Weighted clusters for a compass-type model on an eight-coordinated tetragonal net, K = (1, 0.3)

Spins 1/2 with Pauli matrices σ = (X, Y, Z) sit on an infinite eight-coordinated tetragonal net. Its 3D cell has two sites (A1, A2), and A1(0,0,1) is A1 shifted by (0,0,1) cells. Each cell's eight bonds form two symmetry classes:
class 1, K₁ = 1: x-bonds A1–A1(0,0,1), A1–A1(1,1,1); y-bonds A2–A2(1,0,1), A2–A2(0,1,1) (making sheets)
class 2, K₂ = 0.3: z-bonds A1–A2, A1–A2(1,0,0), A1–A2(0,−1,0), A1–A2(1,−1,0) (making sheets)
H = Σ K σᵞᵢσᵞⱼ counts each bond once. Here γ is the bond's own axis. Bound the ground-state energy per site, e.

Bounds are rounded outwards (lower ones down, upper ones up). Gaps and percentages come from the printed numbers.

Let k₁, k₂ be the means of ⟨σᵞσᵞ⟩ over each class. Then e = 2k₁ + 0.6 k₂. A symmetry that permutes the bonds' axes permutes X, Y and Z with them, by a rotation that includes time reversal if the permutation is odd. A site's half of its bonds splits by axis into anticommuting sums, with norms (2, 0.6) at A1. Their squares add, so e ≥ −√(2² + 0.6²) ≥ −2.0881.

Any state bounds e from above. These repeat a unit along the given cell vectors, perhaps with commuting or disjoint gates on top, so that interval arithmetic can evaluate them on the infinite lattice.
optimized unit | repeated by | e ≤
four unentangled spins | (1,1,2) (1,0,0) (0,1,0) | −2 + 10⁻⁶
four spins with 16 commuting gates exp(−iθSᶻSᶻ), one a bond, in local axes | (1,1,2) (1,0,0) (0,1,0) | −2.0112
one 8-site cluster | (1,2,2) (1,0,2) (1,0,0) | −2.0028
one 12-site cluster joined by three 4-site gates | (2,2,2) (1,−1,0) (0,1,2) | −2.0032

For Anderson's cluster bound, spread one cell's total couplings, 4 for k₁ and 1.2 for k₂, over the matching terms in a cluster, to make an operator W. Averaged over its symmetry copies, ⟨W⟩ = 2e in the ground state, so e ≥ λ/2 for its lowest eigenvalue λ. The weights can be tuned, and other terms added with weights that cancel over equivalent places, since neither changes that average. These are six of 50 clusters tried with tuned weights, each the best trade-off of bound and simplicity in its size range, except V, picked as a weaker contrast:
I, a square with one of its 21 neighbours: A1, A2, A2(1,0,1), A2(1,−1,0), A1(0,0,1)
II, a square with two of its 21 neighbours: A1, A2, A2(1,0,1), A2(1,−1,0), A1(0,0,1), A1(1,1,1)
III, a square with five of its 21 neighbours: A1, A2, A2(1,0,1), A2(1,−1,0), A2(0,−1,−1), A1(0,0,1), A1(1,1,1), A1(1,0,1), A1(0,1,1)
IV, a class-1 bond with nine of its 14 neighbours: A1, A1(0,0,1), A2(0,−1,0), A1(−1,−1,0), A2(0,0,1), A2(1,−1,1), A1(−1,−1,−1), A2(1,0,1), A1(1,1,1), A2, A2(1,−1,0)
V, A1 with six of its eight neighbours and four further sites: A1, A2, A2(1,−1,0), A2(1,0,1), A2(0,−1,−1), A1(1,−1,0), A1(−1,1,0), A1(0,0,1), A1(0,0,−1), A1(1,1,1), A1(−1,−1,−1)
VI, a class-1 bond with twelve of its 14 neighbours: A1, A1(0,0,1), A2(0,−1,0), A2(1,0,1), A1(−1,−1,0), A1(1,1,1), A1(−1,−1,−1), A1(1,1,2), A2(1,0,0), A2(0,−1,1), A2, A2(0,0,1), A2(1,−1,0), A2(1,−1,1)

The table has certified lower bounds on e, with the number of free weights in brackets. The gap is from a row's best bound to the best trial state's energy, relative to that energy's magnitude, 2.0112.
cluster | sites | bonds by class | equal weights | tuned weights | added pair terms | added four-site terms | gap | seconds
I | 5 | 3+3 | −2.0408 | −2.0350 (2) | −2.0350 (8) | −2.0337 (16) | 1.1% | <0.1
II | 6 | 4+4 | −2.0305 | none free | none free | none free | 0.96% | 0.1
III | 9 | 6+6 | −2.0486 | −2.0247 (4) | −2.0233 (26) | not run | 0.60% | 0.7
IV | 11 | 9+8 | −2.0282 | −2.0167 (11) | −2.0162 (77) | not run | 0.25% | 39
V | 11 | 8+8 | −2.0304 | −2.0240 (3) | −2.0229 (17) | not run | 0.58% | 1
VI | 14 | 11+10 | −2.0263 | −2.0131 (7) | −2.0125 (59) | not run | 0.065% | 51
On VI, tuned weights close 87% of the gap from −2.0263 and added pair terms 4.0%.

Number the sites of IV from 1 to 11. Each row's terms share its weight evenly.
for | terms | equal weight | mean in a ground state of that W | tuned weight
k₁ | 1–2 | 4/9 | −0.974 | 2.74
k₁ | 1–7 | 4/9 | −0.990 | 0.85
k₁ | 1–9 | 4/9 | −0.984 | 0.01
k₁ | 2–4 | 4/9 | −0.980 | 0.86
k₁ | 3–5, 3–6 | 8/9 | −0.987 | 0.18
k₁ | 4–7 | 4/9 | −0.996 | −0.83
k₁ | 8–10, 8–11 | 8/9 | −0.986 | 0.19
k₂ | 1–3 | 0.15 | −0.069 | 0.2
k₂ | 1–10, 1–11 | 0.3 | −0.087 | 0.39
k₂ | 2–5, 2–6 | 0.3 | −0.115 | 0.39
k₂ | 2–8 | 0.15 | −0.087 | 0.2
k₂ | 3–4 | 0.15 | −0.086 | 0.01
k₂ | 8–9 | 0.15 | −0.114 | 0.01
Equal weights let k₁ be −0.996 on 4–7 but −0.974 on the equivalent 1–2. Tuning gives these two terms the weights −0.83 and 2.7, and both means become −0.991 in a mixture of the tuned W's lowest states. With these rounded weights, interval Cholesky factorization proves W ≥ −4.0334, so e ≥ −2.0167.

The best lower bound is the table's entry for VI with added pair terms, whose certificate isn't printed. So −2.0125 ≤ e ≤ −2.0112. Diagonalizing 16 sites with periods (2,1,2) (1,−1,−1) (0,2,0) gives an uncertified −1.0266, which the upper bound rules out for the infinite lattice.

Retuning cluster IV, without added terms, at other values of K₂ gives these bounds, beside its uncertified means:
K₂ | e ≥ | k₁ | k₂
−0.3 | −2.0167 | −0.99 | 0.06
−0.1 | −2.0018 | −1.00 | 0.02
0.1 | −2.0018 | −1.00 | −0.02
0.5 | −2.0512 | −0.97 | −0.12
0.7 | −2.1159 | −0.91 | −0.22
1.1 | −2.4827 | −0.40 | −0.76
Used as a trial state at another K₂, the original ground state has energy e + (2k₂)(K₂ − 0.3), which can't be below that row's bound. Since e ≤ −2.0112, K₂ = 0.5 gives k₂ ≥ (−2.0512 + 2.0112)/0.4 ≥ −0.100 and K₂ = 0.1 gives k₂ ≤ (−2.0018 + 2.0112)/(−0.4) ≤ −0.023.